A biaxial molecular magnet of spin 6 in a field along its medium axis: bounds from sums of squares

A giant spin has the anisotropy D S_z² + E′(S_x² − S_y²), with D = −1 and E′ = −0.3, so that z is its easy axis and y its hard one. The Zeeman field is (15, 0, 0). On the 13 states of S = 6, with [S_x, S_y] = iS_z,
H = −0.3 S_x² + 0.3 S_y² − S_z² − 15 S_x.
Bound the lowest eigenvalue E.

Bounds are rounded outwards (lower ones down, upper ones up). Gaps and percentages come from the printed numbers, unless stated otherwise.

A coherent state along the unit vector n has ⟨S_x²⟩ = 33 n_x² + 3, so ⟨H⟩ = −9.9 n_x² + 9.9 n_y² − 33 n_z² − 90 n_x − 3. At n = (1, 0, 0), E ≤ −102.900. At the unrounded minimum the curvatures of ⟨H⟩/S are 7.300 and 21.60, so harmonic fluctuations would lower its −102.9000 by (√21.60 − √7.300)²/4, to −103.8465 (uncertified). With m the projection on the unrounded best n, the states m = 5 and 4 lie 14.4 and 29.0 above m = 6, and |⟨6|H|4⟩| ≈ 5.28. Mixing m ≥ 4 gives E ≤ −103.8316, m ≥ 2 gives E ≤ −103.8933 and m ≥ −2 gives E ≤ −103.8956.

Berezin–Lieb. H is an integral over coherent-state projectors, which resolve the identity, of a function found by S_x → 7 n_x and S_x² → 7·7.5 n_x² − 3.5. So E is at least that function's minimum on the sphere. The function is −15.75 n_x² + 15.75 n_y² − 52.5 n_z² − 105 n_x + 3.5. Adding 68.25 (n² − 1) and completing squares, E ≥ 3.5 − 68.25 − 52.5²/52.5 ≥ −117.250.

Real squares. Adding 1.46 times the Casimir S_x² + S_y² + S_z² = 42 gives H + 61.32 = 1.16 S_x² + 1.76 S_y² + 0.46 S_z² − 15 S_x. Completing each square, E ≥ −61.32 − 7.5²/1.16 ≥ −109.812. Equality would need the sharp values S_x ≈ 6.47, S_y = 0 and S_z = 0, against ΔS_y ΔS_z ≥ |⟨S_x⟩|/2 ≈ 3.235.

Complex squares are positive too, and bring in the commutators:
A = 1.191 S_x − 7.0315, A†A = 1.418481 S_x² − 16.749033 S_x + 49.44199225,
B = 0.491 S_z − 0.937 iS_y, B†B = 0.877969 S_y² + 0.241081 S_z² − 0.460067 S_x.
With 1.491 times the Casimir,
H + 62.622 = 1.191 S_x² + 1.791 S_y² + 0.491 S_z² − 15 S_x = A†A/1.191 + B†B/0.491 + r S_y² − 7.0315²/1.191,
where r = 1.791 − 0.937²/0.491 ≈ 0.0029 > 0. So E ≥ −62.622 − 7.0315²/1.191 ≥ −104.136.

Diagonalization gives E ≤ −103.895633, which is about 0.996 below the best coherent state's −102.9000. Gaps are shares of that 0.996. The ground state's unrounded moments give ⟨A†A/1.191⟩ ≈ 0.18, ⟨B†B/0.491⟩ ≈ 0.053 and ⟨r S_y²⟩ ≈ 0.0051. The harmonic estimate is too high by 4.9%. The best sums of squares of polynomials of degree d in the spin give these bounds, beside the (uncertified) moments of their dual solutions. Each row has its own certificate, which isn't printed, so d = 1 can beat the rounded squares above.
d | operators | E ≥ | gap | ⟨S_x²⟩ | ⟨S_y²⟩ | ⟨S_z²⟩ | ⟨S_x⟩ | time
1 | 4 | −104.130554 | 24% | 34.82 | 1.55 | 5.63 | 5.90 | 30 ms
2 | 9 | −103.895638 | 0.00050% | 35.28 | 1.78 | 4.95 | 5.93 | 60 ms
exact | – | −103.895634 | – | 35.28 | 1.78 | 4.95 | 5.93 | –

For other spins, with the linear terms multiplied by S/6, the energy, that scale and each method's gap are below. The row S = 6 uses the figures above, and the others unrounded ones.
S | E ≤ | scale | Berezin–Lieb | real squares | d = 1 | d = 2
3 | −26.686 | 0.436 | 1539% | 664% | 50% | ≤0.01%
6 | −103.895 | 0.996 | 1341% | 594% | 24% | 0.00050%
12 | −409.533 | 2.13 | 1248% | 561% | 12% | ≤0.01%
24 | −1625.622 | 4.42 | 1201% | 544% | 5.7% | ≤0.01%